Free energy of the Ising antiferromagnet in a field on a two-dimensional net with coordination 4 and 6

The infinite net has sites A, B and C in each cell (x,y). The bonds are A–A(1,0), A–B, A–B(−1,0), A–B(0,−1), A–C, B–C, B–C(1,0), B–C(1,−1) and their translates, where a bare letter means cell 0. Each site has a spin + or −, and δᵢⱼ is 1 for equal spins and 0 otherwise, while uᵢ is 1 for + and 0 for −. The Boltzmann weight has a factor (2/3)^δᵢⱼ for each bond and 5^uᵢ for each site. Up to a shift of the energy's zero, that is H = −ΣJσᵢσⱼ − hΣσᵢ with βJ = −0.203 and βh = 0.805. Z sums these weights on a box of N sites with free boundaries. Bound p = lim (ln Z)/N, which is −βf per site.

Bounds are rounded outwards (lower ones down, upper ones up). Gaps and percentages come from the printed numbers.

Give the states +, − independent probabilities (9/13, 4/13) on A; (5/8, 3/8) on B; (3/4, 1/4) on C. By Gibbs–Bogoliubov, p is at least any state's entropy plus its mean log weight, here 0.6137 + 1.5006 ln(2/3) + 0.6891 ln 5, so p ≥ 1.1143.

Order the sites by y, then x, then letter, and write the weight as a product of one factor W per site, which depends on that site and on a few earlier ones, its shield. Summing over the last site turns its W into a number R(shield), and so on backwards, so each site multiplies Z by between min R and max R. Moving a positive factor from some sites in one W to their translates in another leaves p unchanged, and can make R more even. Each site is numbered 0, and its shield 1, 2, … is the first k of its list, but always includes those before the semicolon, with which it interacts.
A: B(−1,0), A(−1,0), B(0,−1); C(1,−1), B(1,−1), C(2,−1), B(2,−1), C(3,−1), B(3,−1), C(−1,0), B(−2,0)
B: A, C(1,−1); B(−1,0), B(1,−1), C(2,−1), B(2,−1), C(3,−1), C(−1,0), B(3,−1), B(−2,0), C(4,−1)
C: B, A, B(−1,0); C(−1,0), B(−2,0), C(−2,0), C(2,−1), B(−3,0), B(1,−1), B(2,−1), C(−3,0)

With nothing moved, only the sites that interact with site 0 matter.
A: W = (2/3)^(δ₀₁ + δ₀₂ + δ₀₃) · 5^u₀, so R(+++) = 40/27 + 1 = 67/27, R(++−) = R(+−+) = R(−++) = 20/9 + 2/3 = 26/9, R(+−−) = R(−+−) = R(−−+) = 10/3 + 4/9 = 34/9, R(−−−) = 5 + 8/27 = 143/27.
B: W = (2/3)^(δ₀₁ + δ₀₂) · 5^u₀, so R(++) = 20/9 + 1 = 29/9, R(+−) = R(−+) = 10/3 + 2/3 = 4, R(−−) = 5 + 4/9 = 49/9.
C: W = (2/3)^(δ₀₁ + δ₀₂ + δ₀₃) · 5^u₀, so R(+++) = 40/27 + 1 = 67/27, R(++−) = R(+−+) = R(−++) = 20/9 + 2/3 = 26/9, R(+−−) = R(−+−) = R(−−+) = 10/3 + 4/9 = 34/9, R(−−−) = 5 + 8/27 = 143/27.
Hence 67/27 × 29/9 × 67/27 ≤ e^(3p) ≤ 143/27 × 49/9 × 143/27, and 0.995 ≤ p ≤ 1.677.

At k = 2, move factors from 2 of A to 0 of A; 1 of A to 0 of B; 3 of A to 0 of B; 2 of B to 0 of C; 2 of C to 0 of A; 1 of C to 0 of B and 3 of C to 0 of B.
A: W = (2/3)^(δ₀₁ + δ₀₂ + δ₀₃) · 5^u₀ · (9/11)^(u₀ − u₁ − u₂ − u₃) · (7/9)^u₀, so R(+++) = 1.721 + 1.826 = 3.547, R(++−) = R(+−+) = R(−++) = 2.112 + 0.996 = 3.108, R(+−−) = R(−+−) = R(−−+) = 2.593 + 0.543 = 3.136, R(−−−) = 3.182 + 0.296 = 3.478.
B: W = (2/3)^(δ₀₁ + δ₀₂) · 5^u₀ · (9/11)^(2u₀) · (15/14)^u₂ · (7/9)^(2u₀), so R(++) = 0.9642 + 1.0714 ≈ 2.036, R(+−) = 1.350 + 0.667 = 2.017, R(−+) = 1.4463 + 0.7143 ≈ 2.161, R(−−) = 2.025 + 0.444 = 2.469.
C: W = (2/3)^(δ₀₁ + δ₀₂ + δ₀₃) · 5^u₀ · (14/15)^u₀ · (9/7)^(u₁ + u₂ + u₃), so R(+++) = 144/49 + 729/343 = 1737/343, R(++−) = R(+−+) = R(−++) = 24/7 + 54/49 = 222/49, R(+−−) = R(−+−) = R(−−+) = 4 + 4/7 = 32/7, R(−−−) = 14/3 + 8/27 = 134/27.
Hence, rounding outwards, 3.108 × 2.016 × 222/49 ≤ e^(3p) ≤ 3.548 × 2.470 × 1737/343, and 1.115 ≤ p ≤ 1.265.

Next, arbitrary moved factors are optimized for each side separately, the lower one by a local search. The upper bound is then the Markov entropy decomposition, which replaces the entropy per site by that of a site given its shield. Gaps are relative to Δ = p − 0.9572, the gain over uniformly random states, which is 0.193 at the midpoint of the best bounds.
k | shield states | p ≥ | p ≤ | gap/Δ | time
2 | 20 | 1.132 | 1.172 | 21% | 0.2 s
3 | 24 | 1.135 | 1.164 | 15% | 0.2 s
4 | 48 | 1.143 | 1.158 | 7.8% | 0.2 s
5 | 96 | 1.1484 | 1.1516 | 1.7% | 0.2 s
7 | 384 | 1.14980 | 1.15047 | 0.35% | 0.4 s
9 | 1,536 | 1.14993 | 1.15036 | 0.22% | 2 s
11 | 6,144 | 1.150081 | 1.150176 | 0.049% | 39 s

Adding B(1,−1) for A, C(2,−1) for B and B(−2,0) for C at k = 5 divides the gap by 4.7, while adding B(−1,0) for B at k = 3 removes 28% of it. The Bethe approximation, 1.1539, lies 1.9% of Δ above the best upper bound. At k = 7, the upper bound is 1.677 with nothing moved, 1.2143 with one-site factors, 1.15183 with pairs, 1.15048 with triples and 1.15047 with four-site factors, as with all factors.

The local distribution that attains the k = 11 upper bound has, uncertified, ⟨δᵢⱼ⟩ = 0.492 and ⟨uᵢ⟩ = 0.678, against 0.563 and 0.689 in the product state. With the weight 5^(uᵢ) changed to w^(uᵢ), the bounds on p are these.
w | product state ≥ | k = 7 ≥ | k = 7 ≤
2 | 0.528 | 0.5738 | 0.5750
3 | 0.775 | 0.81739 | 0.81831
4 | 0.962 | 1.00113 | 1.00191
5 | 1.114 | 1.14980 | 1.15047
6 | 1.242 | 1.27519 | 1.27577
8 | 1.451 | 1.48010 | 1.48054
15 | 1.936 | 1.95687 | 1.95708